Grand potential of free fermions on a two-dimensional net with coordination 5, 6 and 7 at T = 1/2

The infinite net has sites A, B and C in each cell (r₁,r₂). The bonds are A–A(0,1), A–B, A–B(0,−1), A–C, A–C(0,−1), B–C, B–C(1,0), B–C(1,−1), C–C(0,1) and their translates, where a bare letter means cell 0. Spinless fermions hop with the one-particle matrix h, whose elements are −1 on every bond, with site energies −1 on A, B and 1 on C measured from the chemical potential. With Boltzmann's constant 1, bound W = −1/6 − T ln 2 − Ω, where Ω is the grand potential per site.

Bounds are rounded outwards (lower ones down, upper ones up), and the gaps between them come from the printed numbers.

Over h's eigenvalues ε, Ω = ⟨ε⟩/2 − T⟨ln 2cosh(ε/2T)⟩. So W is the mean of g(x) = (1/2) ln cosh(√x) over the spectrum of x = h². As a sum of T ln(1 + x/ν²) over Matsubara frequencies ν, g has derivatives of alternating sign. The absolute entries of h map the site weights (4, 4, 5) to (30, 27, 35), at most 15/2 times as much, so x ≤ 225/4.

Summing the squares in a row of hᵏ gives the diagonal of h²ᵏ.
At A, h²: 7×1² = 7; h⁴: 7² + 4×4² + 2×3² + 4×2² + 8×1² = 155; h⁶: 29² + 2×22² + 2×21² + 2×20² + 2×9² + 6×8² + 4×6² + 6×3² + 6×2² + 12×1² = 4271.
At B, h²: 6×1² = 6; h⁴: 6² + 2×4² + 6×2² + 12×1² = 104; h⁶: 2×21² + 2×18² + 2×13² + 2×11² + 2×9² + 3×8² + 2×6² + 4×5² + 4×3² + 10×2² + 10×1² = 2722.
At C, h²: 8×1² = 8; h⁴: 8² + 2×3² + 6×2² + 12×1² = 118; h⁶: 2×20² + 3×18² + 2×13² + 5×8² + 2×6² + 4×4² + 10×3² + 7×2² + 10×1² = 2694.

For k = 0, 1, …, the moments mₖ = ⟨xᵏ⟩ begin 1, 7, 377/3, 3229, 289993/3, 9355301/3, 315295847/3, 3647384041. The means of (225/4 − x)xᵏ begin 197/4, 3217/12, 15359/4, 1019603/12, 27827221/12, 843759337/12.

A Gauss, Radau or Lobatto rule replaces the spectrum by a few weighted nodes with the same moments up to order K, fixing none, one or both ends of x's range as nodes. The others are the roots of a polynomial that is orthogonal under the weight which vanishes at those ends. The rule integrates a Hermite interpolant of g, whose remainder has one sign, so rules with a node at 0 give lower bounds and the others upper bounds.
K = 1: Lobatto gives (197/225) g(0) + (28/225) g(225/4), so W ≥ 0.423.
   Gauss gives g(7), so W ≤ 0.979.
K = 2: Radau gives (230/377) g(0) + (147/377) g(377/21), so W ≥ 0.690.
   Radau gives 0.9694 g(3217/591) + 0.03064 g(225/4) ≈ 0.7994 + 0.1043, so W ≤ 0.904.
K = 3: Lobatto gives 0.5428 g(0) + 0.44642 g(14.323) + 0.01077 g(225/4) ≈ 0 + 0.6902 + 0.0367, so W ≥ 0.726.
   Gauss, from the roots of 345x² − 10572x + 30649, gives 0.84445 g(3.2421) + 0.15555 g(27.40) ≈ 0.4790 + 0.3532, so W ≤ 0.833.
K = 4: Radau, from the roots of 30649x² − 1218927x + 7744696, gives 0.39560 g(0) + 0.51224 g(7.9381) + 0.092162 g(31.832) ≈ 0 + 0.545 + 0.228, so W ≥ 0.773.
   Radau, from the roots of 1205887x² − 32453976x + 82640923, gives 0.8094 g(2.848) + 0.1872 g(24.07) + 0.003379 g(225/4) ≈ 0.4161 + 0.3943 + 0.0115, so W ≤ 0.822.
K = 5: Lobatto, from the roots of x² − 36.77x + 209.7, gives 0.36541 g(0) + 0.52451 g(7.058) + 0.10904 g(29.71) + 0.0010386 g(225/4) ≈ 0 + 0.516 + 0.259 + 0.004, so W ≥ 0.779.
   Gauss, from the roots of 4595647x³ − 229334856x² + 2588142748x − 4136596495, gives 0.681113 g(1.9088) + 0.255035 g(13.7847) + 0.0638521 g(34.21) ≈ 0.25529 + 0.38513 + 0.16460, so W ≤ 0.806.

Gaps are relative to the last row's midpoint, W ≈ 0.794, and some odd K are skipped.
K | W ≥ | W ≤ | gap/W
6 | 0.788 | 0.802 | 1.8%
7 | 0.7894 | 0.7970 | 0.96%
8 | 0.7921 | 0.7963 | 0.53%
10 | 0.7934 | 0.7948 | 0.18%
12 | 0.79376 | 0.79418 | 0.053%
14 | 0.79390 | 0.79404 | 0.018%
16 | 0.793949 | 0.793995 | 0.0058%
18 | 0.793962 | 0.793978 | 0.0020%
20 | 0.7939663 | 0.7939715 | 0.00065%
These rules and 20 exact moments took 0.3 s. The high-temperature series begins 7/4 − 377/72 + 3229/90 − 4929881/15120 ≈ −293.7, with growing terms. At K = 8, knowing only x ≤ 225/2 gives W ≤ 0.7967, and having no ceiling W ≤ 0.7970, which multiply the gap by 1.1 and 1.2.

The derivatives of ½√x tanh(√x/2T) and of √x alternate too. At K = 20, the first gives the energy −1.205023 ≤ ⟨H − μN⟩ ≤ −1.204968 per site, hence for the entropy s = (⟨H − μN⟩ − Ω)/T, 0.20436 ≤ s ≤ 0.20449. The second gives −1.262 ≤ Ω ≤ −1.249 at T = 0.